Two qubits with XX coupling, and two modes with transverse coupling

With Pauli matrices X, Y, Z and untruncated oscillators a and b, in units of a's quantum,
H = 1.5(Z₁ + Z₂) + 0.5X₁X₂ + a†a + 1.5b†b + 0.5(X₁ + X₂)(a + a†) + 0.4(X₁ + X₂)(b + b†).
Bound the ground energy E from below, by sums of squares and by constraints on the ground state's moments.

Bounds are rounded outwards (lower ones down, upper ones up). Gaps and percentages come from the printed numbers, unless stated otherwise.

H is real and commutes with Z₁Z₂(−1)^(a†a + b†b) and the relabelling (2 → 1, 1 → 2). A Ritz state with up to 10 quanta gives E ≤ −3.2217115, which is S ≈ 0.180 below the uncoupled level at −3.0414. Dropping the squares A†A with A = 0.5(X₁ + X₂) + a and 1.5A†A with A = (4/15)(X₁ + X₂) + b leaves −107/150 + 1.5(Z₁ + Z₂) − (16/75)X₁X₂, so E ≥ −3.7210, a gap of 2.8 S.

Any other squares A†A may be dropped too, if what remains acts on the qubits alone. Letting A combine a, a†, b, b† and qubit operators of the same symmetry gives −3.2247, closing 99% of that gap. Further terms in A, the best pair first, with the runners-up in brackets:
Z₁Z₂a and Z₁Z₂a†: −3.2230, 99.7% closed (in their place, the pair with X₁X₂a would reach about −3.2236 and that with Z₁Z₂b −3.2239).

Pruned and rounded, such a certificate is H = R + Σ Qᵢⱼvᵢ†vⱼ, with Q positive semidefinite and given by its lower triangle:
v = (X₁ + X₂, i(Y₁ + Y₂), a, a†, b, b†),
Q = [0.546; −0.426, 0.354; 0.314, −0.17, 0.903; 0.186, −0.17, 0, 0.097; 0.267, −0.119, −0.064, −0.013, 1.454; 0.133, −0.119, 0.013, 0.064, 0, 0.046].
Expanding reproduces H's terms with oscillators, here up to adjoints and relabelling:
X₁a: 0.314 + 0.186 = 0.5
X₁b: 0.267 + 0.133 = 0.4
a†a: 0.903 + 0.097 = 1
b†b: 1.454 + 0.046 = 1.5
iY₁a: 0.17 − 0.17 = 0
iY₁b: 0.119 − 0.119 = 0
ab: 0.013 − 0.013 = 0
b†a: −0.064 + 0.064 = 0
What remains is R = −1.943 + 0.648(Z₁ + Z₂) − 0.592X₁X₂ − 0.708Y₁Y₂, whose lowest eigenvalue gives E ≥ −3.245. This short version closes 95% of the first gap.

Allowing every A that is linear in the oscillators is the same as minimizing ⟨H⟩ over moments of degree 2 with all ⟨A†A⟩ ≥ 0, and gives −3.221774. An eigenstate also has ⟨[H, O]⟩ = 0, which that optimum violates. Of the most violated cases, these four gain most, with shares from unrounded bounds:
[H, X₁X₂a²] = −X₁a − X₂a − 2X₁X₂a² + 3i(X₁Y₂a² + Y₁X₂a²) has the mean −0.0013. Imposed alone, it closes under 1% of what is left.
[H, X₁a] = −0.5 − 0.5X₁X₂ − X₁a + 3iY₁a has the mean 3.6e-4. Imposed alone, it closes under 1% of what is left.
[H, X₁X₂ab] = −0.4(X₁a + X₂a) − 0.5(X₁b + X₂b) − 2.5X₁X₂ab + 3i(X₁Y₂ab + Y₁X₂ab) has the mean −8.1e-4. Imposed alone, it closes under 1% of what is left.
[H, X₁b] = −0.4 − 0.4X₁X₂ − 1.5X₁b + 3iY₁b has the mean 2.3e-4. Imposed alone, it closes under 1% of what is left.
A ground state has ⟨O†[H, O]⟩ ≥ 0 as well, since O cannot lower its energy. The cases that limit the fourth moments are
O = a²: ⟨X₁a†²a + X₂a†²a + 2a†²a²⟩ ≤ 0.
O = ab: ⟨0.4(X₁a†b†a + X₂a†b†a) + 0.5(X₁a†b†b + X₂a†b†b) + 2.5a†b†ab⟩ ≤ 0.
O = b²: ⟨0.8(X₁b†²b + X₂b†²b) + 3b†²b²⟩ ≤ 0.

In the table O runs over the products whose commutator fits the degree, and ⟨Oᵢ†[H, Oⱼ]⟩ is a positive matrix. A row keeps the bound from a subset of its constraints if that came out higher.
constraints | moments | lower bound | gap/S | time
degree 2: squares | 46 | −3.221774 | 3.5e-4 | 10 ms
and [H, O] | 46 | −3.221738 | 1.5e-4 | 10 ms
and O†[H, O] | 46 | −3.221738 | 1.5e-4 | 40 ms
degree 4: squares alone | 197 | −3.221774 | 3.5e-4 | 60 ms
and O†[H, O] for O = a², ab, b² | 197 | −3.221725 | 7.5e-5 | 90 ms
and [H, O] | 197 | −3.2217144 | 1.6e-5 | 0.1 s
and O†[H, O] | 197 | −3.2217127* | 6.7e-6 | 0.7 s
*Proved, but the solver was too inaccurate to tell whether these constraints give more.
Squares of degree 4 alone gain nothing, as their quartic terms cannot cancel. The solver's residuals are bounded with the ground state's ‖aᵏψ‖ ≤ 1 and ‖bᵏψ‖ ≤ (8/15)ᵏ, which follow from taking those powers for O. Maximizing ⟨H⟩ under the last row's constraints gives E ≤ −3.2217104 with no trial state.

With ⟨H⟩ held below the Ritz bound, the sixth row encloses these moments of the equal mixture of ground states:
moment | first row's optimum (uncertified) | proved
⟨Z₁⟩ | −0.947 | [−0.9472, −0.9471]
⟨X₁X₂⟩ | −0.036 | [−0.0364, −0.0363]
⟨X₁a⟩ | −0.150 | [−0.1497, −0.1496]
⟨X₁b⟩ | −0.100 | [−0.1004, −0.1003]
⟨a²⟩ | 0.150 | [0.1496, 0.1497]
⟨a†a⟩ | 0.060 | [0.0601, 0.0602]
⟨b†b⟩ | 0.025 | [0.0251, 0.0252]